Barta's bound for the Heisenberg model on an 8-site fragment of the square lattice

For 8 spins 1/2, H = Σ Sᵢ·Sⱼ over 9 bonds: 1–4, 2–3, 2–5, 3–4, 3–6, 5–6, 5–7, 6–8, 7–8. Bound the lowest energy E with total Sᶻ = 0, and the step from E to the lowest energy with Sᶻ = 1.

Bounds are rounded outwards (lower ones down, upper ones up) unless marked “about”. Errors and the step's range come from the printed bounds.

Rotating the sublattice {1,3,5,8} by π about z (Marshall) makes every exchange element −1/2, so E ≥ min Hψ/ψ for any ψ > 0 on the 70 configurations with 4 spins down. By Lieb–Mattis the ground state has spin (4 − 4)/2 = 0, so E is its energy. If a counts antiparallel bonds, ψ = 1 has Hψ/ψ = 2.25 − a. As a is at most 9 and averages 9×2×4×4/(8×7) = 36/7, −6.75 ≤ E ≤ −2.892.

Take ψ = tᵃ with t = 1.35. Exchanging an antiparallel bond's spins adds −½t^(the change in a) to the diagonal energy. The worst configuration at each a:
a | configurations | down spins of the worst | Hψ/ψ
9 | 2 | {2,4,6,7} | −2.25 − ½(t⁻¹ + t⁻² + 5t⁻³ + 2t⁻⁴) ≥ −4.212
8 | 2 | {1,2,6,7} | −1.75 − ½(t + t⁻¹ + 2t⁻² + 3t⁻³ + t⁻⁴) ≥ −4.105
7 | 4 | {1,3,6,7} | −1.25 − ½(t + 1 + 4t⁻¹ + t⁻²) ≥ −4.181
6 | 18 | {3,4,6,7} | −0.75 − ½(t³ + t + 1 + 2t⁻¹ + t⁻²) ≥ −4.171
5 | 22 | {2,4,5,7} | −0.25 − ½(t⁴ + t² + t + 2t⁻¹) ≥ −4.238
4 | 16 | {1,2,5,7} | 0.25 − ½(t⁴ + t³ + t² + t) ≥ −4.228
3 | 4 | {2,3,5,6} | 0.75 − ½(3t³) ≥ −2.941
2 | 2 | {1,2,3,4} | 1.25 − ½(t⁴ + t³) ≥ −1.641
So E ≥ −4.238. Raising t worsens the row a = 5, and lowering it a = 9. Numerically, those values of a hold 12% and 29% of the true state's weight.

For comparison, H is the sum of the stars of 1, 2 and 3 bonds around {1,3,5,8}, with the minima −(1 + 2)/4, −(2 + 2)/4 and −(3 + 2)/4, so E ≥ −0.75 − 1 − 2×1.25 = −4.25.

The eigenvector certifies −3.98490 ≤ E ≤ −3.98489. Barta's and Rayleigh's bounds, each optimized, with parameters counted after symmetry and errors relative to that upper end:
  tᵃ (1 parameter): −4.222 (6.0%) and −3.808 (4.4%)
  a factor per bond (9 parameters): −4.117 (3.3%) and −3.949 (0.90%)
  + pairs at distance 2 (18 parameters): −4.035 (1.3%) and −3.9833 (0.040%)
  + all pairs (20 parameters): −4.014 (0.73%) and −3.98402 (0.022%)
Rayleigh's best t is about 1.506, and at its unrounded value Barta's bound is about −5.9.

With 3 spins down, such functions give [−3.418, −3.33]. So by them alone the singlet–triplet gap lies between −3.418 + 3.98402 = 0.56602 and −3.33 + 4.014 = 0.684. That sector's eigenvector certifies [−3.33711, −3.33710], and the two eigenvectors narrow the difference to [0.64778, 0.6478].